A one-dimensional complex A₂BC with contact forces

The real line holds two bosons A of mass 1 and charge −1, one particle B of mass 4 and charge 1 and one particle C of mass 2 and charge 1. H = Σpᵢ²/2mᵢ + Σgᵢⱼδ(xᵢ − xⱼ) over six pairs (ħ = 1), with the charges' products g(AA) = 1, g(AB) = −1, g(AC) = −1 and g(BC) = 1. Is A₂BC stable, and where is the bottom E of its spectrum?

Decimal bounds, including those on the margin of stability, are rounded outwards (lower ones down, upper ones up). Percentages come from the printed bounds.

A pair of reduced mass μ has the cusp exp(−κ|x|), with κ = −μg: κ(AA) = −1 × 1/2 = −1/2, κ(AB) = 1 × 4/5 = 4/5, κ(AC) = 1 × 2/3 = 2/3 and κ(BC) = −1 × 4/3 = −4/3. So AB is bound at −½ × 4/5 × 1 = −2/5 and AC is bound at −½ × 2/3 × 1 = −1/3.

Hall–Post: the internal kinetic energy is the sum of the pairs' relative ones with weights (mᵢ + mⱼ)/8, and each weight divides that pair's energy. Dropping the AA and BC repulsion leaves E ≥ −2 × (2/5)/(5/8) − 2 × (1/3)/(3/8) = −688/225 ≥ −3.0578.

Barta: E is at least the least Hψ/ψ of any positive ψ. The product ψ of the six cusps cancels every δ, and decays in each gap at the rate a = Σκ of the pairs spanning it. With vᵢ = −∂ᵢ ln ψ/mᵢ, the six orderings up to reflection have
ordering | a | v | Hψ/ψ = −Σ½mv²
AABC | 29/30, 44/15, 0 | −29/30, −59/30, 11/15, 0 | −841/1800 − 3481/1800 − 242/225 = −1043/300
AACB | 29/30, 44/15, 4/15 | −29/30, −59/30, 4/3, 1/15 | −841/1800 − 3481/1800 − 16/9 − 2/225 = −3769/900
ABAC | 29/30, −11/30, 0 | −29/30, 1/3, −11/30, 0 | −841/1800 − 2/9 − 121/1800 = −227/300
ABCA | 29/30, −11/30, 29/30 | −29/30, 1/3, −2/3, 29/30 | −841/1800 − 2/9 − 4/9 − 841/1800 = −1441/900
ACAB | 29/30, −11/30, 4/15 | −29/30, 2/3, −19/30, 1/15 | −841/1800 − 4/9 − 361/1800 − 2/225 = −1009/900
BAAC | 4/15, −11/30, 0 | −1/15, 19/30, −11/30, 0 | −2/225 − 361/1800 − 121/1800 = −83/300
The least value, in AACB, proves E ≥ −3769/900 ≥ −4.1878. The rate between AB and AC is −11/30, so ψ is not normalizable and is no trial state.

The v need not be a gradient. Squaring ∂ᵢ + mᵢvᵢ proves E ≥ −max Σ½mv² whenever the separation speeds of two neighbours, before and after their exchange, add up to at least −2g: −2 for AA, 2 for AB, 2 for AC and −2 for BC. The optimum rounds to this, with v reversed and negated in mirror images.
ordering | v | Σ½mv²
AABC | −0.32, −1.32, 0.41, 0 | 1.2586
AACB | −0.21, −1.21, 0.71, 0 | 1.2582
ABAC | −1.1, −0.14, 0.13, 0.77 | 1.24555
ABCA | −1.02, 0.25, −0.46, 0.9 | 1.2618
ACAB | −1.12, −0.31, −0.23, 0.5 | 1.24975
BAAC | −0.44, 0.6, −0.4, 0.79 | 1.2713
In ABCA, for instance, AB has 1.27 + 0.73 = 2 with BACA, BC has −0.71 − 0.71 = −1.42 with ACBA and CA has 1.36 + 0.64 = 2 with ABAC. Hence E ≥ −1.2713.

For an upper bound, let the rate in a gap depend freely on the two groups that it separates: a = 0.96 for A–ABC, 1.1 for B–A₂C, 0.88 for C–A₂B, 2.5 for A₂–BC and 0.61 for AB–AC.
ordering | probability | v | Σ½mv² | contacts Σga
AABC | 0.0606 | −0.96, −1.54, 0.405, 0.44 | 2.168 | 0.96 − 2.5 + 0.88 = −0.66
AACB | 0.0485 | −0.96, −1.54, 0.7, 0.275 | 2.288 | 0.96 − 2.5 + 1.1 = −0.44
ABAC | 0.2482 | −0.96, 0.0875, −0.27, 0.44 | 0.7062 | −0.96 − 0.61 − 0.88 = −2.45
ABCA | 0.2275 | −0.96, 0.0875, −0.175, 0.96 | 0.9675 | −0.96 + 0.61 − 0.96 = −1.31
ACAB | 0.1986 | −0.96, 0.175, −0.49, 0.275 | 0.7627 | −0.96 − 0.61 − 1.1 = −2.67
BAAC | 0.2166 | −0.275, 0.49, −0.27, 0.44 | 0.5014 | −1.1 + 0.61 − 0.88 = −1.37
The unrounded entries give E ≤ −0.8968, and sums of 3, 8 and 24 such functions, with identical particles told apart and then symmetrized, give −0.9295, −0.9579 and −0.9678 (1.1 s).

Against E ≤ −0.9678, relative gaps are 216% for Hall–Post, 333% for Barta and 30% for the unrounded v, whose bound is −1.2574 (10 ms). Dropping the AA repulsion lowers that to −1.626. Dropping the BC repulsion lowers that to −1.456. Uncertified, the optimum's multipliers (and the trial state) give probability 0.158 (0.248) to ABAC, 0.271 (0.218) to ABCA and 0.138 (0.203) to ACAB, the trial state's three likeliest orderings, while ⟨δ⟩ is 0.20 (0.25) for AA, 0.72 (0.64) for AB, 0.64 (0.55) for AC and under 0.01 (0.20) for BC.

The same bound on the fragments gives thresholds of at least −0.7840 for A + ABC, −11/15 for AB + AC, at least −0.6004 for C + A₂B, at least −0.5359 for B + A₂C and 0 for A₂ + BC. So A₂BC is stable, by at least 0.1838, or about 19% of |E|.